Exactly solvable pieces for the SU(4) Heisenberg model on the triangle-decorated square-octagon lattice, J = (1, 1, 1, 1)

SU(4) spins, each with four colours, sit on the infinite square-octagon lattice with an extra site joined to both ends of every bond. Its 2D cell has ten sites (A1 to A4, B1 to B4, C1, C2), and A4(0,−1) is A4 shifted by (0,−1) cells. Each cell's 18 bonds form four symmetry classes:
class 1, J₁ = 1: A1–A2, A1–A3, A2–A4, A3–A4 (original bonds, making squares)
class 2, J₂ = 1: A1–B1, A1–B4, A2–B1, A2–B3, A3–B2, A3–B4, A4–B2, A4–B3 (making octagons)
class 3, J₃ = 1: A1–A4(0,−1), A2–A3(−1,0) (original bonds, making dimers)
class 4, J₄ = 1: A1–C1, A2–C2, A3–C2(1,0), A4–C1(0,1) (making three-site paths)
H = Σ J Pᵢⱼ counts each bond once, and Pᵢⱼ swaps two sites' colours. Bound the ground-state energy per site, e.

Decimal bounds are rounded outwards (lower ones down, upper ones up). Gaps and percentages come from the printed numbers.

Let pₖ be the mean of ⟨P⟩ over class k. The classes have 2/5, 4/5, 1/5 and 2/5 bonds per site, so e = (2/5)p₁ + (4/5)p₂ + (1/5)p₃ + (2/5)p₄. An operator inequality on a small piece, averaged over its symmetry copies, constrains p₁, p₂, p₃ and p₄ in any state. Minimizing e under such constraints gives a lower bound. A piece's sites are numbered as listed. The sum C of all swaps within a set equals Σ (column − row) over the boxes of its Young diagram, which has at most four rows, and subsets' diagrams combine by the Littlewood–Richardson rule. Diagrams are given by row lengths, in the order of the C terms.

Single bonds allow −1 ≤ p₁, p₂, p₃, p₄ ≤ 1, so e ≥ −9/5, with the optimum p = (−1, −1, −1, −1).

Stars.
(a) On the four-arm star {A1, B1, B4, C1, A4(0,−1)}, P₁₂+P₁₃+P₁₄+P₁₅ = C(1…5) − C(2…5) has minimum −3, at [2,1³] [2,1,1] (C = −5, −2), and next −2, for example at [2,2,1] [2,2] (C = −2, 0). Its bonds 1–2, 1–3 (class 2), 1–5 (class 3) and 1–4 (class 4) give 2p₂ + p₃ + p₄ ≥ −3, which the last optimum's −4 violates.
(b) On the five-arm star {A1, A2, A3, B1, B4, C1}, P₁₂+P₁₃+P₁₄+P₁₅+P₁₆ = C(1…6) − C(2…6) has minimum −3, at [2,2,1,1] [2,2,1] (C = −5, −2) and [3,1³] [3,1,1] (C = −3, 0), and next −2, for example at [3,2,1] [3,2] (C = 0, 2). Its bonds 1–2, 1–3 (class 1), 1–4, 1–5 (class 2) and 1–6 (class 4) give 2p₁ + 2p₂ + p₄ ≥ −3, which the last optimum's −5 violates.
By (a) and (b), e = (1/5)(2p₂ + p₃ + p₄) + (1/5)(2p₁ + 2p₂ + p₄) ≥ −3/5 − 3/5 = −6/5, now at p = (0, −1, 0, −1).

Simplices gain nothing, as p = (0, −1, 0, −1) still satisfies both inequalities kept for these pieces: p₃ + 2p₄ ≥ −3, from equal weights on the triangle {A1, C1, A4(0,−1)}; and p₁ + 2p₂ ≥ −3, from equal weights on the triangle {A1, A2, B1}.

Complete multipartite pieces gain nothing, as p = (0, −1, 0, −1) still satisfies the one inequality kept for these pieces: 4p₁ ≥ −4, from equal weights on the square {A1, A4, A2, A3} (opposite corners first).

Pieces with weighted inner bonds.
(c) On the triangle {B1, A1, A2}, 2(P₁₂+P₁₃) − P₂₃ = 2C(1…3) − 3C(2,3) has minimum −3, at [1³] [1,1] (C = −3, −1) and [2,1] [2] (C = 0, 1), and next 3, for example at [2,1] [1,1] (C = 0, −1). Its bonds 2–3 (class 1) and 1–2, 1–3 (class 2), counted with their weights, give −p₁ + 4p₂ ≥ −3, which the last optimum's −4 violates.
(d) The triangle {C1, A1, A4(0,−1)} has the levels of (c). Its bonds 2–3 (class 3) and 1–2, 1–3 (class 4), counted with their weights, give −p₃ + 4p₄ ≥ −3, which the last optimum's −4 violates.
The new optimum also rests on a piece of an earlier kind.
(e) On the six-arm star {A1, A2, A3, B1, B4, C1, A4(0,−1)}, P₁₂+P₁₃+P₁₄+P₁₅+P₁₆+P₁₇ = C(1…7) − C(2…7) has minimum −3, at [2³,1] [2³] (C = −6, −3), [3,2,1,1] [3,2,1] (C = −3, 0) and [4,1³] [4,1,1] (C = 0, 3), and next −2. Its bonds 1–2, 1–3 (class 1), 1–4, 1–5 (class 2), 1–7 (class 3) and 1–6 (class 4) give 2p₁ + 2p₂ + p₃ + p₄ ≥ −3, which the last optimum's −3 just meets.
By (e), (c) and (d), e = (6/25)(2p₁ + 2p₂ + p₃ + p₄) + (2/25)(−p₁ + 4p₂) + (1/25)(−p₃ + 4p₄) ≥ −18/25 − 6/25 − 3/25 = −27/25, now at p = (−3/10, −33/40, 0, −3/4).

Trial states give upper bounds.
A group of n sites, antisymmetrized in n colours, has P = −1 inside. Between groups of n and m sites with s colours in common, ⟨P⟩ = s/(nm).
Colour {A1, B4, C1} with 1,2,3, {A2, B1, B3, C2} with 1,2,3,4 and {A3, A4, B2} with 1,2,4, and repeat in every cell. Then p₁ = (−1 + 2/9 + 2 × 1/4)/4 = −5/72, p₂ = (5 × (−1) + 2/9 + 2 × 1/4)/8 = −77/144, p₃ = (2/9 + 1/4)/2 = 17/72 and p₄ = (2 × (−1) + 2/9 + 1/4)/4 = −55/144, so e ≤ −101/180 < −0.5611.
Random colours have e = 9/20, and the trial state gains 91/90 on that.

Each row keeps the pieces above it, except in the last column. Gaps run from the exact fractions above to the −101/180 of the trial state, relative to that gain.
pieces added | inequalities kept for these pieces (the strongest for each left side) | e ≥ | gap | e ≥ from these and single bonds
single bonds | 8 | −1.8000 | 123% | −1.8000
stars | 29 | −1.2000 | 63% | −1.2000
simplices | 2 | −1.2000 | 63% | −1.8000
complete multipartite pieces | 1 | −1.2000 | 63% | −1.8000
pieces with weighted inner bonds | 35 | −1.0800 | 51% | −1.8000
Of the inequalities kept in all rows together, 59 aren't printed above, as no bound in the table needs them.

So −1.0800 ≤ e ≤ −0.5611. The trial state leaves slack 79/48 in (e), 67/72 in (c) and 89/72 in (d). Multiplied by 6/25, 2/25 and 1/25, that is 76%, 14% and 10% of the gap of 467/900. With e ≤ −101/180, single bonds and the lettered inequalities force p₂ ≤ 0.549.

With unweighted pieces alone, the bound depends on the number of colours as follows:
colours | inequalities that decide | e ≥
2 | p₃ + 2p₄ ≥ 0 (triangle); p₁ + 2p₂ ≥ 0 (triangle) | 0
3 | 2p₂ + p₃ + p₄ ≥ −2 (four-arm star); 2p₁ + 2p₂ + p₄ ≥ −2 (five-arm star) | −4/5
4 | 2p₂ + p₃ + p₄ ≥ −3 (four-arm star); 2p₁ + 2p₂ + p₄ ≥ −3 (five-arm star) | −6/5
5 | p₂ ≥ −1 (bond); p₄ ≥ −1 (bond); 2p₁ + 2p₂ + p₃ + p₄ ≥ −4 (six-arm star) | −7/5
6 | p₂ ≥ −1 (bond); p₄ ≥ −1 (bond); 2p₁ + 2p₂ + p₃ + p₄ ≥ −5 (six-arm star) | −8/5
8 | p₁ ≥ −1 (bond); p₂ ≥ −1 (bond); p₃ ≥ −1 (bond); p₄ ≥ −1 (bond) | −9/5